The vorticity at which a superconducting disc nucleates in a uniform field

The linearized Ginzburg–Landau operator H = (−i∇ − A)² acts on the continuum disc r < 1, with ∂ψ/∂r = −½ψ at r = 1. The field is B = 2, so A_φ = r. Which angular factor e^(imφ) has the lowest level E, and what is E?

Bounds are rounded outwards (lower ones down, upper ones up). Gaps come from the printed numbers.

The enclosed flux is Φ = r² quanta, and sector m has the potential (m − Φ)²/r². Since 0 ≤ Φ ≤ 1, any m < 0 or m > 1 has a higher potential everywhere than the nearer of those two, and can't be lowest. Put x = r² and write the radial function as r^|m| f(x). For f > 0 obeying the boundary conditions, a sector's lowest level lies within the range of Hf/f (Barta). When its numerator and denominator are expanded in x^j(1 − x)^(n − j), with n the larger degree, Hf/f is a weighted mean of the ratios of their coefficients. Numerical solutions suggest separating the sectors at 2.5.

m = 0: Hf = −4x f″ − 4f′ + x f, with f′(1) = −(1/4)f(1).
  f = 5 − x, f′ = −1,
  Hf/f = (4 + 5x − x²)/(5 − x).
The ratios are 4/5 ≈ 0.80, 13/9 ≈ 1.44, 8/4 ≈ 2.00, all below 2.5.

m = 1: Hf = −4x f″ − 8f′ − (2 − x)f, with f′(1) = −(3/4)f(1).
  f = 8 − 5x + x², f′ = −5 + 2x,
  Hf/f = (24 − 6x − 7x² + x³)/(8 − 5x + x²).
The ratios are 24/8 ≈ 3.00, 66/19 ≈ 3.47, 53/15 ≈ 3.53, 12/4 ≈ 3.00, all above 2.5.

So the ground state has m = 0. Polynomials fitted to flatten Hf/f about the numerical energies, checked exactly, for it and for m = 1, which lies about 1.93 higher:
degree | E ≥ | E ≤ | m = 1 level ≥ | ≤ | E's gap/splitting | seconds
3 | 1.3377 | 1.3438 | 3.263 | 3.288 | 0.0032 | 0.01
4 | 1.34084 | 1.34105 | 3.27526 | 3.27621 | 1.1e-4 | 0.02
6 | 1.34094884 | 1.34094899 | 3.27573884 | 3.27573959 | 7.8e-8 | 0.02

The candidate sectors' lowest levels are about 1.3409 (m = 0) and 3.2757 (m = 1). The commutator bound H ≥ B would claim 2, which is false here: it omits a boundary term.

The lowest sector as B is scaled:
factor | m | lower | upper
0.3 | 0 | 0.9265 | 0.9266
0.55 | 0 | 1.0240 | 1.0241
0.85 | 0 | 1.2154 | 1.2155
1 | 0 | 1.3409 | 1.3410
1.1 | 0 | 1.4353 | 1.4354